Weighted clusters for a compass-type model on the J₁–J₂ face-centred cubic lattice, K = (−1, −0.5, −0.8)

Spins 1/2 with Pauli matrices σ = (X, Y, Z) sit on the infinite J₁–J₂ face-centred cubic lattice. Its 3D cell has two sites (A1, A2), and A1(1,0,0) is A1 shifted by (1,0,0) cells. Each cell's 18 bonds form three symmetry classes:
class 1, K₁ = −1: x-bonds A1–A1(1,0,0), A1–A1(0,1,0), A1–A1(1,−1,0); y-bonds A2–A2(1,0,0), A2–A2(0,1,0), A2–A2(1,−1,0) (first neighbours, making sheets)
class 2, K₂ = −0.5: x-bonds A1–A2(0,0,−1), A1–A2(0,1,−1), A1–A2(−1,1,−1); y-bonds A1–A2, A1–A2(1,0,0), A1–A2(0,1,0) (first neighbours, making a connected net)
class 3, K₃ = −0.8: x-bonds A1–A2(1,0,−1), A1–A2(−1,0,−1), A1–A2(−1,2,−1); y-bonds A1–A2(1,1,0), A1–A2(1,−1,0), A1–A2(−1,1,0) (second neighbours, making separate nets)
H = Σ K σᵞᵢσᵞⱼ counts each bond once. Here γ is the bond's own axis. Bound the ground-state energy per site, e.

Bounds are rounded outwards (lower ones down, upper ones up). Unless stated otherwise, gaps and percentages come from the printed numbers.

Let k₁, k₂, k₃ be the means of ⟨σᵞσᵞ⟩ over each class. Then e = −3k₁ − 1.5 k₂ − 2.4 k₃. A symmetry that permutes the bonds' axes permutes X, Y and Z with them, by a rotation that includes time reversal if the permutation is odd. A site's half of its bonds splits by axis into anticommuting sums, with norms (4.95, 1.95) at A1. Their squares add, so e ≥ −√(4.95² + 1.95²) ≥ −5.3203.

Any state bounds e from above. These repeat a unit along the given cell vectors, perhaps with commuting or disjoint gates on top, so that interval arithmetic can evaluate them on the infinite lattice.
optimized unit | repeated by | e ≤
two unentangled spins | (1,0,0) (0,1,0) (0,0,1) | −3.9601
two spins with 18 commuting gates exp(−iθSᶻSᶻ), one a bond, in local axes | (1,0,0) (0,1,0) (0,0,1) | −3.9798
one 16-site cluster | (2,−1,1) (1,2,0) (1,−1,−1) | −3.9672
one 16-site cluster joined by four 4-site gates | (2,−1,1) (1,2,0) (1,−1,−1) | −3.9701

For Anderson's cluster bound, spread one cell's total couplings, −6 for k₁, −3 for k₂ and −4.8 for k₃, over the matching terms in a cluster, to make an operator W. Averaged over its symmetry copies, ⟨W⟩ = 2e in the ground state, so e ≥ λ/2 for its lowest eigenvalue λ. The weights can be tuned, and other terms added with weights that cancel over equivalent places, since neither changes that average. These are six of 50 clusters tried with tuned weights, each the best trade-off of bound and simplicity in its size range, except V, picked as a weaker contrast:
I, a tetrahedron with one of its 38 neighbours: A1, A1(1,0,0), A2(0,1,0), A2(1,1,0), A1(1,−1,0)
II, a 6-site simplex with one of its 38 neighbours: A1, A1(1,0,0), A1(0,1,0), A2(1,0,0), A2(0,1,0), A2(1,1,0), A1(−1,1,0)
III, a 5-site simplex with four of its 38 neighbours: A1, A1(1,0,0), A1(0,1,0), A2(1,0,0), A2(0,1,0), A2(1,1,0), A2, A1(1,−1,0), A1(−1,1,0)
IV, a 5-site simplex with six of its 38 neighbours: A1, A1(1,0,0), A1(0,1,0), A2(1,0,0), A2(0,1,0), A2(1,1,0), A2, A1(1,−1,0), A1(−1,1,0), A1(−1,0,0), A1(0,−1,0)
V, a tetrahedron with six of its 36 neighbours and one further site: A1, A1(1,0,0), A2(1,0,0), A1(1,−1,0), A2(1,1,−1), A2(1,−1,−1), A2(−1,1,−1), A1(0,0,−1), A1(0,1,0), A1(0,−1,0), A1(2,−1,0)
VI, A1 with twelve of its 18 neighbours: A1, A2, A2(1,0,0), A2(0,1,0), A2(1,1,0), A2(1,−1,0), A2(−1,1,0), A1(1,0,0), A1(−1,0,0), A1(0,1,0), A1(0,−1,0), A1(1,−1,0), A1(−1,1,0)

The table has certified lower bounds on e, with the number of free weights in brackets. The gap is from a row's best bound to the best trial state's energy, relative to that energy's magnitude, 3.9798.
cluster | sites | bonds by class | equal weights | tuned weights | added pair terms | added four-site terms | gap | seconds
I | 5 | 4+2+2 | −5.1042 | −4.3845 (2) | −4.3468 (6) | none free | 9.2% | <0.1
II | 7 | 8+7+3 | −5.2606 | −4.2342 (8) | −4.2336 (24) | −4.2312 (135) | 6.3% | 0.7
III | 9 | 12+9+5 | −5.3199 | −4.1743 (12) | −4.1508 (45) | not run | 4.3% | 3
IV | 11 | 17+11+7 | −5.0043 | −4.1184 (17) | −4.0899 (72) | not run | 2.8% | 43
V | 11 | 9+6+12 | −5.1575 | −4.3546 (4) | −4.2315 (18) | not run | 6.3% | 2
VI | 13 | 21+15+9 | −5.3146 | −4.1097 (7) | −4.0518 (30) | not run | 1.8% | 30
On VI, tuned weights close 90% of the gap from −5.3146 and added pair terms 4.3%. The 9 sites of III beat the 11 of V by 0.0807.

Number the sites of VI from 1 to 13. Each row's terms share its weight evenly.
for | terms | equal weight | mean in a ground state of that W | tuned weight
k₁ | 1–8, 1–9, 1–10, 1–11, 1–12, 1–13 | −12/7 | 0.152 | −7.286
k₁ | 2–3, 2–4, 3–4 | −6/7 | 1.000 | 0.379
k₁ | 2–6, 2–7, 3–5, 3–6, 4–5, 4–7 | −12/7 | 1.000 | 0.896
k₁ | 8–10, 9–13, 11–12 | −6/7 | 0.192 | 0.002
k₁ | 8–12, 9–11, 10–13 | −6/7 | 0.192 | 0.009
k₂ | 1–2, 1–3, 1–4 | −0.6 | 0.955 | −1.896
k₂ | 2–9, 2–11, 3–8, 3–12, 4–10, 4–13 | −1.2 | 0.958 | −0.552
k₂ | 5–8, 5–10, 6–11, 6–12, 7–9, 7–13 | −1.2 | 0.958 | −0.552
k₃ | 1–5, 1–6, 1–7 | −1.6 | 0.955 | −2.431
k₃ | 2–12, 2–13, 3–10, 3–11, 4–8, 4–9 | −3.2 | 0.958 | −2.369
Equal weights let k₁ be 0.152 on 1–8 but 1.000 on the equivalent 2–6. Tuning gives these two terms the weights −1.2 and 0.15, and both means become 0.711 in a mixture of the tuned W's lowest states. With these rounded weights, interval Cholesky factorization proves W ≥ −8.2194, so e ≥ −4.1097.

That optimum still tells apart operators that the lattice makes equivalent. Added terms equalize the sets (a), (b) and (c) in turn, each the best of up to four tried, using nine of the 23 further free weights.
set | added terms | mean just before its turn | weight
(a) | Y₁Y₈, Y₁Y₁₀, Y₁Y₁₂, Y₁Y₉, Y₁Y₁₁, Y₁Y₁₃ | 0.334 | 1.23
(a) | X₂X₃, X₂X₄, X₃X₄ | −0.058 | −0.55
(a) | X₂X₆, X₃X₅, X₄X₅, X₃X₆, X₂X₇, X₄X₇ | 0.000 | −0.79
(a) | Y₉Y₁₃, Y₈Y₁₀, Y₁₁Y₁₂ | 0.327 | 0.72
(a) | Y₉Y₁₁, Y₈Y₁₂, Y₁₀Y₁₃ | 0.315 | −0.61
(b) | Z₁Z₈, Z₁Z₁₀, Z₁Z₁₂, Z₁Z₉, Z₁Z₁₁, Z₁Z₁₃ | −0.049 | 0.7
(b) | Z₂Z₃, Z₂Z₄, Z₃Z₄ | −0.071 | −0.57
(b) | Z₂Z₆, Z₃Z₅, Z₄Z₅, Z₃Z₆, Z₂Z₇, Z₄Z₇ | −0.097 | −0.76
(b) | Z₉Z₁₃, Z₈Z₁₀, Z₁₁Z₁₂ | −0.045 | 0.98
(b) | Z₉Z₁₁, Z₈Z₁₂, Z₁₀Z₁₃ | −0.050 | −0.35
(c) | Y₅Y₆, Y₅Y₇, Y₆Y₇ | 0.787 | 0.37
(c) | X₈X₉, X₁₀X₁₁, X₁₂X₁₃ | 0.739 | −0.37
The ten earlier weights are now −7.79, −0.15, 0.05, 1.59, 0.3, −1.67, −0.67, −0.66, −3.36, −1.44. With this rounding, W ≥ −8.1127, so e ≥ −4.0564, a gain of 0.0533. With unrounded weights, the three steps bring 60%, 32% and 8% of the gain. The table's −4.0518 comes from a separate certificate, with all 30 free weights tuned to seven decimals.

The best lower bound is the table's entry for VI with added pair terms, whose certificate isn't printed. So −4.0518 ≤ e ≤ −3.9798, which is 0.0197 to 0.0917 below the unentangled state's −3.9601.
uncertified mean | optimum of cluster VI | best trial state | difference × coefficient in e
k₁ | 0.7453 | 0.7967 | −0.1542
k₂ | 0.4525 | 0.4061 | 0.0696
k₃ | 0.4738 | 0.4086 | 0.1565
The last column adds up to 0.0719, which differs from cluster VI's gap of 0.0720 owing to rounding.

Retuning cluster IV, without added terms, at other values of K₃ gives these bounds, beside its uncertified means:
K₃ | e ≥ | k₁ | k₂ | k₃
−1.4 | −5.2465 | 0.52 | 0.48 | 0.70
−1.2 | −4.8380 | 0.58 | 0.49 | 0.66
−1 | −4.4605 | 0.64 | 0.49 | 0.60
−0.6 | −3.8167 | 0.77 | 0.44 | 0.47
−0.4 | −3.5593 | 0.84 | 0.38 | 0.39
0 | −3.1832 | 0.94 | 0.24 | 0.23
Used as a trial state at another K₃, the original ground state has energy e + (3k₃)(K₃ + 0.8), which can't be below that row's bound. Since e ≤ −3.9798, K₃ = −0.4 gives k₃ ≥ (−3.5593 + 3.9798)/1.2 ≥ 0.350 and K₃ = −1.4 gives k₃ ≤ (−5.2465 + 3.9798)/(−1.8) ≤ 0.704.